A one-dimensional cluster A₂B with contact forces

The real line holds two bosons A of mass 2 and one particle B of mass 1. H = Σpᵢ²/2mᵢ + Σgᵢⱼδ(xᵢ − xⱼ) over three pairs (ħ = 1), where g(AA) = −3 and g(AB) = −4. Is A₂B stable, and where is the bottom E of its spectrum?

Decimal bounds, including those on the margin of stability, are rounded outwards (lower ones down, upper ones up). Percentages come from the printed bounds.

A pair of reduced mass μ has the cusp exp(−κ|x|), with κ = −μg: κ(AA) = 3 × 1 = 3 and κ(AB) = 4 × 2/3 = 8/3. So A₂ is bound at −½ × 3 × 3 = −9/2 and AB is bound at −½ × 8/3 × 4 = −16/3.

Hall–Post: the internal kinetic energy is the sum of the pairs' relative ones with weights (mᵢ + mⱼ)/5, and each weight divides that pair's energy. That gives E ≥ −(9/2)/(4/5) − 2 × (16/3)/(3/5) = −1685/72 ≥ −23.4028.

Barta: E is at least the least Hψ/ψ of any positive ψ. The product ψ of the three cusps cancels every δ, and decays in each gap at the rate a = Σκ of the pairs spanning it. With vᵢ = −∂ᵢ ln ψ/mᵢ, the two orderings up to reflection have
ordering | a | v | Hψ/ψ = −Σ½mv² | probability
AAB | 17/3, 16/3 | −17/6, 1/6, 16/3 | −289/36 − 1/36 − 128/9 = −401/18 | 17/25
ABA | 17/3, 17/3 | −17/6, 0, 17/6 | −289/36 − 289/36 = −289/18 | 8/25
The least value, in AAB, proves E ≥ −401/18 ≥ −22.2778. The probabilities go as 1/Πa, halved for ABA with no separate mirror image, and averaging gives E ≤ −3043/150 ≤ −20.2866.

The v need not be a gradient. Squaring ∂ᵢ + mᵢvᵢ proves E ≥ −max Σ½mv² whenever the separation speeds of two neighbours, before and after their exchange, add up to at least −2g: 6 for AA and 8 for AB. The optimum rounds to this, with v reversed and negated in mirror images.
ordering | v | Σ½mv²
AAB | −2.76, 0.24, 5.05 | 20.42645
ABA | −3.19, 0, 3.19 | 20.3522
In AAB, for instance, AA has 2 × 3 = 6 and AB has 4.81 + 3.19 = 8 with ABA. Hence E ≥ −20.42645.

For an upper bound, let the rate in a gap depend freely on the two groups that it separates: a = 5.8 for A–AB and 5.1 for B–A₂.
ordering | probability | v | Σ½mv² | contacts Σga
AAB | 0.6946 | −2.9, 0.35, 5.1 | 21.54 | −17.4 − 20.4 = −37.8
ABA | 0.3054 | −2.9, 0, 2.9 | 16.82 | −23.2 − 23.2 = −46.4
The unrounded entries give E ≤ −20.3295, and sums of 3, 8 and 24 such functions, with identical particles told apart and then symmetrized, give −20.3465, −20.3539 and −20.3550 (0.66 s).

Against E ≤ −20.3550, relative gaps are 15% for Hall–Post, 9.4% for Barta and 0.25% for the unrounded v, whose bound is −20.4055 (8 ms). Uncertified, the optimum's multipliers (and the trial state) give probability 0.717 (0.702) to AAB and 0.283 (0.298) to ABA, while ⟨δ⟩ is 3.96 (4.02) for AA and 3.62 (3.58) for AB.

Thresholds are −16/3 for A + AB and −9/2 for B + A₂. So A₂B is stable, by at least 15.0216 and at most 15.0722, against A + AB.